When does the finite-range well r²(1 − r³)² first bind in two dimensions, |m| = 1? Pointwise and averaged bounds

Take H = −∇² − g v(r) (ħ = 1, mass ½) in the continuum in two dimensions, with v(r) = r²(1 − r³)² for r < 1 and v = 0 beyond. Bound states with |m| = 1 appear at g = g₁, g₂, …. Write the radial function at zero energy as r f, and bound g₁ by iterating from f₀ = 1 − 2r/3. Compare the start 1 − r⁴/3, and the case of |m| = 2.

Bounds are rounded outwards (lower ones down, upper ones up), and Temple's parameter ρ is rounded down. Errors and gaps come from the printed numbers.

Let h = Gf be the bounded solution of −h″ − 3h′/r = v f on r ≤ 1 with h′(1) = −2h(1), which joins on to the radial function 1/r outside. G has a positive kernel and eigenvalues 1/gⱼ, so g₁ lies between the extremes of f/Gf for any positive f (Collatz–Wielandt). Put fₙ₊₁ = Gfₙ.

v f₀ = r² − 2r³/3 − 2r⁵ + 4r⁶/3 + r⁸ − 2r⁹/3
f₁ = 57/3080 − r⁴/24 + 2r⁵/105 + 2r⁷/63 − r⁸/60 − r¹⁰/120 + 2r¹¹/429
f₀/f₁ has an interior minimum just above 39.5 at r ≈ 0.58, and has its maximum 1/(57/3080) = 3080/57 ≈ 54.035 at r = 0. Then f₂ is found in the same way, but not written out.

G is symmetric, so aᵢ₊ⱼ = ∫₀¹ r³ v fᵢ fⱼ dr depends only on i + j, and each aₖ/aₖ₊₁ is a Rayleigh quotient above g₁.
a₀ = 1/6 − 4/21 + 1/18 − 2/9 + 4/15 − 8/99 + 1/12 − 4/39 + 2/63 = 1423/180180 ≈ 0.007897658
a₁ ≈ 0.00019258307, a₀/a₁ ≈ 41.00910
a₂ ≈ 4.7023120×10⁻⁶, a₁/a₂ ≈ 40.95497
a₃ ≈ 1.1482660×10⁻⁷, a₂/a₃ ≈ 40.95142
a₄ ≈ 2.8039923×10⁻⁹, a₃/a₄ ≈ 40.95111

Temple's inequality needs a number ρ ≤ g₂. Here Tr G = ∫₀¹ r v dr/2 = 9/280 ≈ 0.032143, so g₁ ≤ a₁/a₂ ≤ 40.96 gives g₂ ≥ 1/(9/280 − 1/40.96) ≥ 129. With ρ = 129, g₁ ≥ (ρaₖ₊₁ − aₖ)/(ρaₖ₊₂ − aₖ₊₁) if the numerator is positive, and k = 0 gives about 0.0169456/0.000414015. The row for fₙ gives the extremes of fₙ₋₁/fₙ, and then Temple's lower and Rayleigh's upper bound from the unrounded moments up to a₂ₙ, each pair with its relative gap.

iterate | least ratio | greatest | gap/g₁ | Temple | Rayleigh | gap/g₁
f₁ | 39.5 | 54.1 | 36% | 40.929 | 40.9550 | 0.063%
f₂ | 40.82 | 41.18 | 0.88% | 40.95097 | 40.951114 | 0.00035%

A validated node count gives 40.9510758 < g₁ < 40.9510759, and g₂ ≈ 286.2. Measured from the middle of that interval, the last step divided the least ratio's error by 11 and Rayleigh's by 100. Knowing g₂ ≥ 286 would raise Temple's bound at f₂ to 40.951062, and cut its error from 0.00026% to 0.000034%.

Starting instead from f₀ = 1 − r⁴/3:
v f₀ = r² − 2r⁵ − r⁶/3 + r⁸ + 2r⁹/3 − r¹²/3
f₁ = 183/6160 − r⁴/24 + 2r⁷/63 + r⁸/240 − r¹⁰/120 − 2r¹¹/429 + r¹⁴/672
f₀/f₁ has its minimum 1/(183/6160) = 6160/183 ≈ 33.661 at r = 0, and has its maximum (2/3)/(233/18720) = 12480/233 ≈ 53.562 at r = 1. Then f₂ is found in the same way, but not written out.
a₀ = 1/6 − 2/9 − 1/15 + 1/12 + 4/39 + 1/126 − 1/24 − 2/153 + 1/180 = 12491/556920 ≈ 0.02242872
a₁ ≈ 0.00053955752, a₀/a₁ ≈ 41.56872
a₂ ≈ 0.000013150245, a₁/a₂ ≈ 41.03023
So a₁/a₂ gives g₁ ≤ 41.031, an error of 0.20% instead of 0.0096%, and f₁/f₂ lies between 39.6 and 41.91, a gap of 5.6% instead of 0.88%.

For |m| = 2, the radial function is r²f, −h″ − 5h′/r = v f with h′(1) = −4h(1), and aᵢ₊ⱼ = ∫₀¹ r⁵ v fᵢ fⱼ dr. From f₀ = 1 − 4r/5:
v f₀ = r² − 4r³/5 − 2r⁵ + 8r⁶/5 + r⁸ − 4r⁹/5
f₁ = 243/30800 − r⁴/32 + 4r⁵/225 + 2r⁷/77 − r⁸/60 − r¹⁰/140 + 4r¹¹/825
f₀/f₁ has an interior minimum just above 90 at r ≈ 0.52, and has its maximum (1/5)/(793/554400) = 110880/793 ≈ 139.82 at r = 1. Then f₂ is found in the same way, but not written out.
a₀ = 1/8 − 8/45 + 8/125 − 2/11 + 4/15 − 32/325 + 1/14 − 8/75 + 1/25 = 21361/9009000 ≈ 0.002371073
a₁ ≈ 0.00002313648, a₀/a₁ ≈ 102.4820
a₂ ≈ 2.284051×10⁻⁷, a₁/a₂ ≈ 101.2958
a₃ ≈ 2.259747×10⁻⁹, a₂/a₃ ≈ 101.0755
a₄ ≈ 2.236765×10⁻¹¹, a₃/a₄ ≈ 101.0275
Tr G = 9/560 ≈ 0.016071 and g₁ ≤ a₁/a₂ ≤ 101.3 allow ρ = 161. Temple's quotient at f₂ is about (1.35414×10⁻⁷)/(1.34144×10⁻⁹), so the moments give 100.946 ≤ g₁ ≤ 101.028, while f₁/f₂ lies between 97.6 and 105.2. These gaps are 0.081% and 7.5% of the node count's g₁ ≈ 101.0.